15 repelling beads joined by 18 springs into two beads bridged by strands of 1, 2, 5, 5 and 5 springs

Classical beads a to o move in three dimensions. Each of the springs ab, ag, bc, cd, ce, ck, co, de, df, dh, dl, fg, hi, ij, jk, lm, mn, no has the energy r²/2, and each of the 105 pairs of beads adds 1/r, r being their distance. Springs can cross. Enclose the lowest energy E₀.

Bounds are rounded outwards (lower ones down, upper ones up), the best c down, and energies in other dimensions up. Unless stated otherwise, gaps come from the printed bounds.

For any w > 0, 1/r ≥ m(w) − wr²/2 with m = (3/2)w^(1/3), and equality at w = 1/r³. Giving each pair a weight w leaves Σ m(w) plus a quadratic form in the positions, with the matrix Ω = L − L(w), where L is the springs' graph Laplacian and L(w) that of the weights. So Ω ⪰ 0 proves E₀ ≥ Σ m(w).

Equal weights. The degrees are 2, 2, 5, 5, 2, 2, 2, 2, 2, 2, 2, 2, 2, 2, 2, and det(λ − L) = λ(λ² − 3λ + 1)²(λ² − 5λ + 5)²(λ³ − 9λ² + 22λ − 15)(λ³ − 11λ² + 32λ − 21). Its lowest nonzero root, 0.382, must cover the eigenvalue 15w of L(w), so w = 0.02546 (rounded down) and E₀ ≥ 46.33.

Paths. There are 18, 30, 33, 18, 6 pairs at graph distances D = 1, 2, 3, 4, 5. Try w = c/D³. By Cauchy–Schwarz a pair's r² is at most D times the sum of r² along a shortest path, so it loads each spring there by c/D², shared equally among such paths. The loads, divided by c, are
cd: 1 + 6/4 + (21/2)/9 + 6/16 + 2/25 = 4.1217
bc ck co df dh dl: 1 + 5/4 + (17/2)/9 + 6/16 + 2/25 = 3.6494
ab fg hi jk lm no: 1 + 2/4 + (9/2)/9 + 4/16 + 2/25 = 2.33
ce de: 1 + 3/4 + 3/9 = 2.0833
ag ij mn: 1 + 2/4 + (3/2)/9 + 2/16 + (4/3)/25 = 1.845
Loads up to 1 keep Ω ⪰ 0, so c ≈ 0.2426. The unrounded c gives m ≈ 0.9355, 0.4678, 0.3118, 0.2339, 0.1871 and E₀ ≥ 46.49. Testing Ω directly allows c = 0.3992, for 54.89.

Free weights. E is convex in the Gram matrix of the beads, so its minimum in 14 dimensions is easy to find, and its unrounded distances give the best w, here rounded down.
pairs | D | r | w | m | r in 3D
ab fg hi jk lm no | 1 | 1.364 | 0.394 | 1.0997 | 1.36–1.38
ag ij mn | 1 | 1.258 | 0.502 | 1.1921 | 1.26–1.27
bc ck co df dh dl | 1 | 1.718 | 0.197 | 0.8728 | 1.69–1.74
cd | 1 | 1.584 | 0.251 | 0.9462 | 1.66
ce de | 1 | 1.197 | 0.582 | 1.2524 | 1.10
ac cj cn dg di dm | 2 | 2.898 | 0.041 | 0.5172 | 2.88–2.92
af bg hj ik ln mo | 2 | 2.220 | 0.0914 | 0.6757 | 2.22–2.26
bd cf ch cl dk do | 2 | 2.611 | 0.0562 | 0.5746 | 2.63–2.69
be ef eh ek el eo | 2 | 2.328 | 0.0792 | 0.6442 | 2.01–2.67
bk bo fh fl hl ko | 2 | 2.862 | 0.0426 | 0.5239 | 2.78–3.11
ad cg ci cm dj dn | 3 | 3.224 | 0.0298 | 0.4650 | 3.22–3.26
ae eg ei ej em en | 3 | 3.189 | 0.0308 | 0.4702 | 2.79–3.65
ak ao bj bn fi fm gh gl hm il jo kn | 3 | 4.013 | 0.0154 | 0.3732 | 3.90–4.31
bf hk lo | 3 | 2.439 | 0.0689 | 0.6149 | 2.45–2.52
bh bl fk fo ho kl | 3 | 3.760 | 0.0188 | 0.3989 | 3.73–4.01
ah al bi bm fj fn gk go hn io jl km | 4 | 4.379 | 0.0119 | 0.3425 | 4.29–4.67
aj an gi gm im jn | 4 | 4.978 | 0.0081 | 0.3012 | 4.82–5.36
ai am gj gn in jm | 5 | 5.135 | 0.00738 | 0.2920 | 4.99–5.51
Ω has the diagonal 0.825, 0.936, 3.195, 3.195, 0.176, 0.936, 0.825, 0.936, 0.825, 0.825, 0.936, 0.936, 0.825, 0.825, 0.936, and exact elimination finds only the positive pivots 0.825, 0.491, 1.98, 2.98, 0.03, 0.594, 0.003, 0.537, 0.307, 0.154, 0.006, 0.180, 0.007, 0.007. So E₀ ≥ 58.47. Weights of 14 digits (0.02 s) give 58.49, and with the best of 150 descents in 3D,
58.49 ≤ E₀ ≤ 58.70.

Relative to the upper bound, the gap is 21% with equal weights, 21% with paths, 6.5% with the best c and 0.36% with free weights. The relaxed optimum spans 4 dimensions (numerically), with Σx² = 33.0, 33.0, 12.6, 1.36 along its principal axes. The trial has Σx² = 38.4, 29.2, 13.1. Of the gap, from unrounded values, 3.1% is the quadratic form Ω, and the tangents lose 96.9%, led by the rows of be (39.6%), ae (25.1%) and ce (8.9%). The best energies found in 1D (83.85) and in 2D (60.78) obey the same bound.